Three-index conditions on a few orbitals: AsH₃⁺, (7e, 7o)

The model geometry is C3v, with these bond lengths in Å: each As–H 1.50. Angle: H1–As–H2 113°. H is the Coulomb Hamiltonian of 7 electrons in the 7 natural orbitals of a ²A′ CASSCF/cc-pVDZ solution, with 14 inner orbitals (10 a′, 4 a″) kept full. This finite model is defined by its integrals in double precision, and its lower bounds say nothing about the continuum.

Orbitals (Cs labels; main atomic weights):
1 (a′): σ(As–H); As 4s 63%, H 1s 34%
2 (a′): σ(As–H1); As 4p 48%, H1 1s 33%
3 (a″): σ(As–H2, As–H3); H2/H3 1s 49%, As 4p 48%
4 (a′): on As; As 4p 85%, As 4s 9%
5 (a′): σ*(As–H); H 1s 56%, As 4s 27%
6 (a′): σ*(As–H1); As 4p 49%, H1 1s 32%
7 (a″): σ*(As–H2, As–H3); As 4p 49%, H2/H3 1s 48%

The determinant Φ with occupations |2221000⟩ and unpaired spins up lies at −2235.5821 hartree. E is H's lowest doublet eigenvalue, in millihartree (mEh) from there, and −E will be called the correlation energy. On which orbitals must T1 and T2′ be imposed to mend the DQG lower bound?

Energy bounds are rounded outwards (lower ones down, upper ones up). The gaps and percentages that follow come from the printed numbers.

⟨H⟩ is linear in the one- and two-electron density matrices (the moments), so its minimum under conditions that every state obeys is a lower bound, here certified in interval arithmetic. The minimizing moments are called the optimum. With annihilators a, occupations n = a†a and their total N, ⟨B†B⟩ ≥ 0 for any linear combination B of monomials aa (D), a†a† (Q) or a†a (G). For aaa (T1) or a†aa (T2), the three-electron terms cancel in ⟨B†B + BB†⟩ ≥ 0. T2′ is ⟨B†B + CC†⟩ ≥ 0, where C is of type a†aa and B adds single annihilators to it. With S_z = S = 1/2, the sum rules are ⟨X(N↑ − 4)⟩ = ⟨X(N↓ − 3)⟩ = ⟨XS₊⟩ = 0 for X = 1 or a†a.

Full CI (404 ²A′ functions) gives a state Ψ with the leading weights |2221000⟩ 0.958, |2021020⟩ 0.0039, |2201002⟩ 0.0039, |1121110⟩ 0.0035, |1211101⟩ 0.0035, |2111101⟩ 0.0033 and occupations 1.985, 1.968, 1.968, 1.000, 0.034, 0.023, 0.023. Ψ proves E ≤ −51.3358 and is numerically exact, so a lower bound's gap to that is its own slack. DQG gives E ≥ −62.09 in 0.7 s, a gap of 10.7542 mEh, or 21% of the correlation energy.

Restricted to k orbitals, T1 and T2′ are matrices with one row for each operator, or C(2k,3) + 2k C(2k,2) + 2k rows. The DQG optimum, with (uncertified) occupations 1.976, 1.964, 1.964, 1.002, 0.035, 0.030, 0.030, violates them by over 10⁻⁵ on 1 of the 21 pairs, 18 of the 35 triples and 35 of the 35 quadruples of orbitals. An eigenvalue is the least value of a condition's mean square over B with coefficients of norm 1. Each line below adds the conditions on one of the most violated sets to DQG, or on all sets of a size at once, as separate matrices.
orbitals | rows | lowest eigenvalue | E ≥ | DQG gap closed
{4,5} | 32 | −0.00012 | −62.09 | 0%
{1,4,5} | 116 | −0.0051 | −61.57 | 4.8%
{2,5,6} | 116 | −0.0017 | −62.03 | 0.6%
{1,2,3} | 116 | −0.0016 | −62.07 | 0.2%
{1,2,4,5} | 288 | −0.0056 | −61.18 | 8.5%
{1,3,4,5} | 288 | −0.0055 | −61.39 | 6.5%
{1,4,5,6} | 288 | −0.0055 | −61.26 | 7.7%
{1,2,5,6} | 288 | −0.0055 | −61.08 | 9.4%
all pairs | 672 | – | −62.09 | 0%
all triples | 4060 | – | −61.47 | 5.8%

Now grow the best of those quadruples, 1 [σ(As–H)], 2 [σ(As–H1)], 5 [σ*(As–H)] and 6 [σ*(As–H1)], by adding each time the orbital that exposes the lowest eigenvalue. The DQG optimum violates T1 on the set. Take B₁ = a₆↑a₅↓a₅↑, B₂ = a₆↑a₂↓a₂↑ and B₃ = a₆↑a₂↑a₁↓ (braces are anticommutators).
rounded mean of | Ψ | DQG
{B₁†, B₁} = n₅↑n₅↓n₆↑ + (1−n₅↑)(1−n₅↓)(1−n₆↑) = 1 − n₅↑ − n₅↓ − n₆↑ + n₅↑n₅↓ + n₅↑n₆↑ + n₅↓n₆↑ | 0.9665 | 0.9752
{B₂†, B₂} = n₂↑n₂↓n₆↑ + (1−n₂↑)(1−n₂↓)(1−n₆↑) | 0.0070 | 0.0040
{B₃†, B₃} = n₁↓n₂↑n₆↑ + (1−n₁↓)(1−n₂↑)(1−n₆↑) | 0.0052 | 0.0021
{B₁†, B₂} = [n₆↑ + (1−n₆↑)]a†₅↑a†₅↓a₂↓a₂↑ = a†₅↑a†₅↓a₂↓a₂↑ | −0.0543 | −0.0646
{B₁†, B₃} = [n₆↑ + (1−n₆↑)]a†₅↑a†₅↓a₂↑a₁↓ = a†₅↑a†₅↓a₂↑a₁↓ | 0.0000 | 0.0000
{B₂†, B₃} = −[n₂↑n₆↑ − (1−n₂↑)(1−n₆↑)]a†₂↓a₁↓ = (1 − n₂↑ − n₆↑)a†₂↓a₁↓ | −0.0007 | −0.0023
For B = B₁ + 11B₂ + 7B₃, the last column gives ⟨B†B + BB†⟩ = 0.9752 + 121×0.0040 + 49×0.0021 − 22×0.0646 + 14×0.0000 − 154×0.0023 = −0.2133, against 0.7659 in Ψ.
The DQG optimum violates T2′ on the set. Take B₁ = a†₂↑a₆↓a₁↓ and B₂ = a†₁↑a₅↓a₁↓.
rounded mean of | Ψ | DQG
{B₁†, B₁} = n₁↓(1−n₂↑)n₆↓ + (1−n₁↓)n₂↑(1−n₆↓) = n₂↑ − n₁↓n₂↑ + n₁↓n₆↓ − n₂↑n₆↓ | 0.01101 | 0.00919
{B₂†, B₂} = (1−n₁↑)n₁↓n₅↓ + n₁↑(1−n₁↓)(1−n₅↓) | 0.00494 | 0.00103
{B₁†, B₂} = −[n₁↓ + (1−n₁↓)]a†₁↑a†₆↓a₅↓a₂↑ = −a†₁↑a†₆↓a₅↓a₂↑ | 0.00334 | 0.00361
In the last column the cross term's size exceeds the Cauchy–Schwarz limit √(0.00919×0.00103) = 0.00308. For B = B₁ − 2B₂, ⟨B†B + BB†⟩ = 0.00919 + 4×0.00103 − 4×0.00361 = −0.00113, against 0.01741 in Ψ. With 288 rows on {1,2,5,6} (0.8 s), E ≥ −61.08: 9.4% of the DQG gap is closed.

Adding orbital 3, 4 or 7 would expose an eigenvalue of −0.0025, −0.0078 or −0.0036, so 4 [on As] is next. The previous optimum violates T1 on the enlarged set. Take B₁ = a₅↓a₄↑a₁↑ and B₂ = a₄↓a₄↑a₁↑.
rounded mean of | Ψ | optimum
{B₁†, B₁} = n₁↑n₄↑n₅↓ + (1−n₁↑)(1−n₄↑)(1−n₅↓) = 1 − n₁↑ − n₄↑ − n₅↓ + n₁↑n₄↑ + n₁↑n₅↓ + n₄↑n₅↓ | 0.0117 | 0.0102
{B₂†, B₂} = n₁↑n₄↑n₄↓ + (1−n₁↑)(1−n₄↑)(1−n₄↓) | 0.0033 | 0.0038
{B₁†, B₂} = [n₁↑n₄↑ − (1−n₁↑)(1−n₄↑)]a†₅↓a₄↓ = −(1 − n₁↑ − n₄↑)a†₅↓a₄↓ | −0.0060 | −0.0071
In the last column the cross term's size exceeds the Cauchy–Schwarz limit √(0.0102×0.0038) = 0.0062. For B = B₁ + 2B₂, ⟨B†B + BB†⟩ = 0.0102 + 4×0.0038 − 4×0.0071 = −0.0030, against 0.0009 in Ψ.
The previous optimum violates T2′ on the enlarged set. Take B₁ = a†₅↑a₂↓a₁↓, B₂ = a†₁↑a₄↓a₂↓, B₃ = a†₂↑a₄↓a₂↓ and B₄ = a†₂↑a₄↓a₁↓.
rounded mean of | Ψ | optimum
{B₁†, B₁} = n₁↓n₂↓(1−n₅↑) + (1−n₁↓)(1−n₂↓)n₅↑ = n₅↑ + n₁↓n₂↓ − n₁↓n₅↑ − n₂↓n₅↑ | 0.9682 | 0.9721
{B₂†, B₂} = (1−n₁↑)n₂↓n₄↓ + n₁↑(1−n₂↓)(1−n₄↓) | 0.0132 | 0.0121
{B₃†, B₃} = (1−n₂↑)n₂↓n₄↓ + n₂↑(1−n₂↓)(1−n₄↓) | 0.0064 | 0.0054
{B₄†, B₄} = n₁↓(1−n₂↑)n₄↓ + (1−n₁↓)n₂↑(1−n₄↓) | 0.0059 | 0.0041
{B₁†, B₂} = −[n₂↓ + (1−n₂↓)]a†₁↑a†₁↓a₅↑a₄↓ = −a†₁↑a†₁↓a₅↑a₄↓ | −0.0048 | −0.0369
{B₁†, B₃} = [n₂↓ + (1−n₂↓)]a†₁↓a†₂↑a₅↑a₄↓ = a†₁↓a†₂↑a₅↑a₄↓ | 0.0000 | −0.0026
{B₁†, B₄} = [n₁↓ + (1−n₁↓)]a†₂↑a†₂↓a₅↑a₄↓ = a†₂↑a†₂↓a₅↑a₄↓ | −0.0249 | −0.0418
{B₂†, B₃} = −[n₂↓n₄↓ − (1−n₂↓)(1−n₄↓)]a†₂↑a₁↑ = (1 − n₂↓ − n₄↓)a†₂↑a₁↑ | −0.0021 | −0.0010
{B₂†, B₄} = −[n₄↓ + (1−n₄↓)]a†₂↑a†₂↓a₁↓a₁↑ = −a†₂↑a†₂↓a₁↓a₁↑ | −0.0035 | −0.0033
{B₃†, B₄} = [(1−n₂↑)n₄↓ − n₂↑(1−n₄↓)]a†₂↓a₁↓ = −(n₂↑ − n₄↓)a†₂↓a₁↓ | −0.0023 | −0.0021
For B = B₁ + 6B₂ + 5B₃ + 12B₄, the last column gives ⟨B†B + BB†⟩ = 0.9721 + 36×0.0121 + 25×0.0054 + 144×0.0041 − 12×0.0369 − 10×0.0026 − 24×0.0418 − 60×0.0010 − 144×0.0033 − 120×0.0021 = −0.1261, against 0.8918 in Ψ. With 580 rows on {1,2,4,5,6} (1.9 s), E ≥ −57.65: 41% of the DQG gap is closed.

Adding orbital 3 or 7 would expose an eigenvalue of −0.0057 or −0.0054, so 3 [σ(As–H2, As–H3)] is next. The previous optimum violates T1 on the enlarged set. Take B₁ = a₆↑a₃↓a₁↓, B₂ = a₅↑a₃↓a₁↓, B₃ = a₅↑a₃↓a₂↓ and B₄ = a₆↑a₃↓a₂↓.
rounded mean of | Ψ | optimum
{B₁†, B₁} = n₁↓n₃↓n₆↑ + (1−n₁↓)(1−n₃↓)(1−n₆↑) = 1 − n₁↓ − n₃↓ − n₆↑ + n₁↓n₃↓ + n₁↓n₆↑ + n₃↓n₆↑ | 0.0081 | 0.0081
{B₂†, B₂} = n₁↓n₃↓n₅↑ + (1−n₁↓)(1−n₃↓)(1−n₅↑) | 0.0070 | 0.0068
{B₃†, B₃} = n₂↓n₃↓n₅↑ + (1−n₂↓)(1−n₃↓)(1−n₅↑) | 0.0045 | 0.0061
{B₄†, B₄} = n₂↓n₃↓n₆↑ + (1−n₂↓)(1−n₃↓)(1−n₆↑) | 0.0025 | 0.0040
{B₁†, B₂} = [n₁↓n₃↓ − (1−n₁↓)(1−n₃↓)]a†₆↑a₅↑ = −(1 − n₁↓ − n₃↓)a†₆↑a₅↑ | 0.0034 | 0.0042
{B₁†, B₃} = [n₃↓ + (1−n₃↓)]a†₁↓a†₆↑a₅↑a₂↓ = a†₁↓a†₆↑a₅↑a₂↓ | −0.0044 | −0.0048
{B₁†, B₄} = [n₃↓n₆↑ − (1−n₃↓)(1−n₆↑)]a†₁↓a₂↓ = −(1 − n₃↓ − n₆↑)a†₁↓a₂↓ | −0.0016 | −0.0001
{B₂†, B₃} = [n₃↓n₅↑ − (1−n₃↓)(1−n₅↑)]a†₁↓a₂↓ = −(1 − n₃↓ − n₅↑)a†₁↓a₂↓ | 0.0000 | 0.0006
{B₂†, B₄} = [n₃↓ + (1−n₃↓)]a†₁↓a†₅↑a₆↑a₂↓ = a†₁↓a†₅↑a₆↑a₂↓ | −0.0033 | −0.0041
{B₃†, B₄} = [n₂↓n₃↓ − (1−n₂↓)(1−n₃↓)]a†₅↑a₆↑ = −(1 − n₂↓ − n₃↓)a†₅↑a₆↑ | 0.0000 | 0.0009
For B = B₁ − B₂ + B₃ − B₄, the last column gives ⟨B†B + BB†⟩ = 0.0081 + 0.0068 + 0.0061 + 0.0040 − 2×0.0042 − 2×0.0048 + 2×0.0001 − 2×0.0006 − 2×0.0041 − 2×0.0009 = −0.0040, against 0.0031 in Ψ.
The previous optimum violates T2′ on the enlarged set. Take B₁ = a†₃↑a₃↓a₂↓ and B₂ = a†₃↑a₃↓a₁↓.
rounded mean of | Ψ | optimum
{B₁†, B₁} = n₂↓(1−n₃↑)n₃↓ + (1−n₂↓)n₃↑(1−n₃↓) = n₃↑ − n₂↓n₃↑ + n₂↓n₃↓ − n₃↑n₃↓ | 0.0027 | 0.0016
{B₂†, B₂} = n₁↓(1−n₃↑)n₃↓ + (1−n₁↓)n₃↑(1−n₃↓) | 0.0033 | 0.0004
{B₁†, B₂} = [(1−n₃↑)n₃↓ − n₃↑(1−n₃↓)]a†₂↓a₁↓ = −(n₃↑ − n₃↓)a†₂↓a₁↓ | 0.0023 | 0.0020
In the last column the cross term's size exceeds the Cauchy–Schwarz limit √(0.0016×0.0004) = 0.0008. For B = B₁ − B₂, ⟨B†B + BB†⟩ = 0.0016 + 0.0004 − 2×0.0020 = −0.0020, against 0.0014 in Ψ. With 1,024 rows on {1,2,3,4,5,6} (3.1 s), E ≥ −55.77: 59% of the DQG gap is closed.

Orbital 7 [σ*(As–H2, As–H3)] comes last. With 1,652 rows on {1,2,3,4,5,6,7} (8.1 s), E ≥ −51.4210: 99.2% of the DQG gap is closed, and 0.0852 mEh (0.17% of the correlation energy) is left.

So 6 of the 7 orbitals, with 62% of the rows, bring 59% of what all 7 gain.